Error bounds on the occupation of π₅ in cyclooctatetraene

Cyclooctatetraene, C₈H₈, is the planar ring CH–CH–CH–CH–CH–CH–CH–CH, numbered 1 to 8 in that order. The ring atoms lie on a circle in the yz plane, with z pointing from its centre to the middle of C1–C2 and numbers increasing from +z towards +y, and outside bonds are radial. Its bonds, and their symmetric copies, are C1–C2 = 1.35, C2–C3 = 1.47 and C–H = 1.09 Å. Ĥ is the Coulomb Hamiltonian of 8 π electrons (48 more are frozen) in 8 orbitals: π₁² π₂² π₃² π₄² of Hartree–Fock (RHF) in cc-pVDZ, and the 4 virtual π combinations closest to the STO-3G space. Its rounded integrals define a finite-basis problem, not the continuum one. Energies are in mEh, with totals counted from E(RHF) = −307.525 Eh. The Fock levels are π₁ −482, π₂ −401, π₃ −401, π₄ −262, π₅ 113, π₆ 325, π₇ 325 and π₈ 466. Percentages are uncertified weights of vectors in excitations i → a of the RHF determinant (only the largest are listed).

ψ is the lowest of 468 ¹Ag states (in D₂h), and A is the occupation of π₅, the number of electrons in that orbital. Operators are projected on these states. Enclose ⟨A⟩ in ψ from the means E, a and standard deviations σ, Δ of Ĥ, A in trial states φ: the normalized Møller–Plesset wavefunctions through a given order. A sharp floor under the second level may be used. Bounds are rounded outwards. Widths are taken from the printed bounds; other table entries, intermediate steps and diagnostics use unrounded values.

As an exception, ratios quoted in the text come from the printed numbers. Bounds on sin θ are rounded up, and the worst-case cos θ down.

The one-electron matrix of A has the rounded eigenvalues 0 (×7), 1. Filling the unrounded ones from either end with 4 pairs gives A₋ = 0 ≤ A ≤ A₊ = 2. The determinant is an eigenstate of A, with Δ = 0, and its σ² = 280² is 9.0% π₂ π₄ → π₅ π₇, 9.0% π₃ π₄ → π₅ π₆ and 7.0% π₁ π₄ → π₅ π₈. The second ¹Ag level (66% π₄² → π₅²), rounded down, is β = 112. A verified Cholesky factorization of Ĥ − β plus a rank-one term proves that only ψ lies below it (this step needs the whole matrix, and is not timed below).

Write ψ = φ cos θ + χ sin θ, with χ ⊥ φ. Any admixture of levels above β adds to the spread of φ's energy, so (Temple, Eckart) tan θ ≤ σ/(β − E), which for order 1 is 128.4/(112 + 81.9): at worst, sin θ = 0.553 and cos θ = 0.8331. If B ⪰ 0 has mean b in φ, Cauchy–Schwarz gives ⟨B⟩ ≥ ⟨ψ|B|φ⟩²/b ≥ (b cos θ − Δ sin θ)²/b for a positive bracket (Weinhold). Here a = 0.035 and Δ = 0.2193. For B = A the bracket is 0.035×0.8331 − 0.2193×0.553 = −0.092, which adds nothing to A₋. For B = 2 − A the bracket is 1.965×0.8331 − 0.2193×0.553 = 1.516, so ⟨A⟩ ≤ 2 − 1.516²/1.965 ≈ 0.9.

The same steps for each trial state, with the milliseconds taken to find it, give:
φ | dimension | ms | E | σ | a | Δ | sin θ ≤ | lower | upper
RHF | 1 | <0.1 | 0.0 | 280 | 0.000 | 0 | 0.929 | A₋ | 1.73
order 1 | 47 | 1 | −81.9 | 128 | 0.035 | 0.219 | 0.553 | A₋ | 0.83
order 2 | 321 | 2 | −98.7 | 72.9 | 0.073 | 0.310 | 0.327 | A₋ | 0.47
order 3 | 465 | 2 | −103.6 | 43.7 | 0.097 | 0.357 | 0.199 | A₋ | 0.31
order 4 | 468 | 2 | −105.2 | 26.0 | 0.112 | 0.384 | 0.119 | 0.03 | 0.23
order 6 | 468 | 3 | −105.9 | 9.16 | 0.126 | 0.409 | 0.0421 | 0.094 | 0.164
order 8 | 468 | 3 | −106.0 | 3.49 | 0.131 | 0.417 | 0.0160 | 0.118 | 0.145

The width at order 8 is 20% of 0.134, the distance from RHF's 0 to the uncertified true 0.134.

Diagonalization (uncertified) gives E₀ = −106.06 and ⟨A⟩ = 0.1339, and locates the slack. For some of the trial states, the table compares the bound on sin θ that an exact E₀ would allow with the true value, and then shows what the error χ is made of and how much it changes ⟨A⟩:
φ | E − E₀ | Eckart's √((E − E₀)/(β − E₀)) | true sin θ | χ | cosine of χ and (A − a)φ | linear term, sin 2θ ⟨χ, Aφ⟩ | ⟨A⟩ − a
order 1 | 24 | 0.34 | 0.20 | 78% doubles | 0.63 | 0.055 | 0.099
order 2 | 7.3 | 0.19 | 0.12 | 67% doubles | 0.61 | 0.044 | 0.061
order 3 | 2.5 | 0.11 | 0.072 | 64% doubles | 0.59 | 0.030 | 0.037
order 4 | 0.87 | 0.064 | 0.044 | 65% doubles | 0.57 | 0.019 | 0.022
order 6 | 0.12 | 0.024 | 0.018 | 66% doubles | 0.48 | 0.0072 | 0.0077

At order 2, the bound on sin θ is 2.7 times the truth: it allows for an error only 218 above E₀, while the root-mean-square excitation is 621.

With order 8's sin θ ≤ 0.0160, other observables are bounded too:
observable | range | RHF | a | Δ | lower | upper
electron repulsion, Σ1/r_ij over pairs of the 8 active electrons (in Eh) | [5.87, 8.64] | 6.264 | 6.080 | 0.214 | 6.073 | 6.088
spatial extent, Σr² over the 8 active electrons, about the centre of nuclear charge (in a₀²) | [119.13, 127] | 126.974 | 126.621 | 0.956 | 126.588 | 126.652